Ising chain of five spins with a uniform cavity mode

With Pauli matrices X, Y, Z, and no cut-off on the quanta, whose energy is the unit,
H = h + a†a + gV(a + a†), g = 0.3,
h = 0.25(Z₁ + Z₂ + Z₃ + Z₄ + Z₅) − 0.5(Z₁Z₂ + Z₂Z₃ + Z₃Z₄ + Z₄Z₅),
V = X₁ + X₂ + X₃ + X₄ + X₅.
Enclose the lowest energy E.

Bounds, which may include a small safety margin, are rounded outwards (lower ones down, upper ones up). Gaps come from the printed numbers.

h has the lowest level −3.250. With |A|² = A†A, dropping |a + gV|² leaves h − 0.09V² ≥ −3.859, where
V² = 5 + 2(X₁X₂ + X₁X₃ + X₁X₄ + X₁X₅ + X₂X₃ + X₂X₄ + X₂X₅ + X₃X₄ + X₃X₅ + X₄X₅).
The bound ignores the commutators
C = [h, V] = 0.5i(Y₁ + Y₂ + Y₃ + Y₄ + Y₅) − i(Y₁Z₂ + Z₁Y₂ + Y₂Z₃ + Z₂Y₃ + Y₃Z₄ + Z₃Y₄ + Y₄Z₅ + Z₄Y₅),
D = [V, C] = −Z₁ − Z₂ − Z₃ − Z₄ − Z₅ − 4(Y₁Y₂ − Z₁Z₂ + Y₂Y₃ − Z₂Z₃ + Y₃Y₄ − Z₃Z₄ + Y₄Y₅ − Z₄Z₅),
C†C = 9.25 − Z₁ − Z₅ − 2(Z₂ + Z₃ + Z₄) + 2(X₁X₂ + Z₁Z₃ + X₂X₃ + Z₂Z₄ + X₃X₄ + Z₃Z₅ + X₄X₅) + 0.5(Y₁Y₂ + Y₁Y₄ + Y₁Y₅ + Y₂Y₃ + Y₂Y₅ + Y₃Y₄ + Y₄Y₅) + 2.5(Y₁Y₃ + Y₂Y₄ + Y₃Y₅) − Y₁Y₂Z₃ − Z₁Y₂Y₃ − Y₁Z₂Y₄ − Z₁Y₂Y₄ − Y₁Z₂Y₅ − Z₁Y₂Y₅ − Y₁Y₃Z₄ − Y₁Z₃Y₄ − Y₁Y₄Z₅ − Y₁Z₄Y₅ − Y₂Y₃Z₄ − Z₂Y₃Y₄ − Y₂Z₃Y₅ − Z₂Y₃Y₅ − Y₂Y₄Z₅ − Y₂Z₄Y₅ − Y₃Y₄Z₅ − Z₃Y₄Y₅ − 2(Y₁Z₂Y₃ + Y₂Z₃Y₄ + Y₃Z₄Y₅) + 2(Y₁Z₂Y₃Z₄ + Y₁Z₂Z₃Y₄ + Z₁Y₂Y₃Z₄ + Z₁Y₂Z₃Y₄ + Y₁Z₂Y₄Z₅ + Y₁Z₂Z₄Y₅ + Z₁Y₂Y₄Z₅ + Z₁Y₂Z₄Y₅ + Y₂Z₃Y₄Z₅ + Y₂Z₃Z₄Y₅ + Z₂Y₃Y₄Z₅ + Z₂Y₃Z₄Y₅).

Eigenstates have ⟨[H, Va]⟩ = ⟨(C − V)a − gV²⟩ = 0. Adding cg times this and its adjoint turns the square into |a + g(1 − c)V − gcC|², and leaves h − g²[(1 + c²)V² − c(1 − c)D + c²C†C]. Its lowest level, a lower bound on E for any c, is at least −3.656 at c = 0.15, −3.631 at 0.2, −3.629 at 0.25, −3.647 at 0.3 and −3.750 at 0.4 (near the best of eleven values tried, 10 ms in all). For c = 0.25 the operator is
h − 0.095625V² + 0.016875D − 0.005625C†C.

The adiabatic bound works with the coordinate q = (a + a†)/2 instead. The zero-point energy of an oscillator of frequency κ gives a†a ≥ (1 − κ²)q² − (1 − κ)/2, and what is left can be minimized at each q. The lowest level of h + 0.6qV is concave in q, so it lies above its chords, and its slope is at most 3 in size. At q = 0, ±0.25, …, ±1.75 it is at least −3.251, −3.307, −3.478, −3.76, −4.15, −4.635, −5.197, −5.815. With κ = 0.35 the worst piece is −2.59 − 1.56q + 0.8775q² − 0.325, at q ≈ 0.889, so E ≥ −3.609. A finer and wider grid gives −3.598 at κ = 0.35, and a coherent state at q = 0 gives E ≤ −3.249.

Ritz gives −3.403 with 1 quantum, −3.449 with 2, −3.4769 with 4 and −3.481155 with 8. From below, E ≥ x if every 32×32 pivot Fₙ = h + n − x − (n + 1)g²VFₙ₊₁⁻¹V is positive, where a completed square shows Fₙ ≥ n/2 for large n. With that and Ritz at 21 quanta, E is in [−3.4811736, −3.4811735] (70 ms). Relative to the shift from h's level (≈ 0.231) the gaps are 164% (square), 64% (commutator) and 51% (adiabatic).

uncertified means | h | V² | D | C†C
lowest level at c = 0 | −3.01 | 9.41 | 22.38 | 16.29
at c = 0.25 | −2.99 | 9.63 | 21.92 | 15.84
Ritz state, with ⟨a†a⟩ ≈ 0.27 | −2.92 | 8.18 | 19.72 | 22.16

As g varies, with the lower bounds on the left:
g | square | commutator (c) | adiabatic (κ) | E | coherent state
0.075 | −3.279 | −3.266 (0.2) | −3.266 (0.97) | [−3.260, −3.259] | −3.249
0.15 | −3.370 | −3.318 (0.2) | −3.315 (0.88) | [−3.291, −3.290] | −3.249
0.225 | −3.544 | −3.420 (0.2) | −3.402 (0.7) | [−3.352, −3.351] | −3.249
0.3 | −3.859 | −3.629 (0.25) | −3.598 (0.35) | [−3.482, −3.481] | −3.249
0.45 | −5.591 | −5.449 (0.1) | −5.795 (0.05) | [−5.328, −5.327] | −5.307
0.6 | −9.225 | −9.175 (0.05) | −9.622 (0.05) | [−9.129, −9.128] | −9.124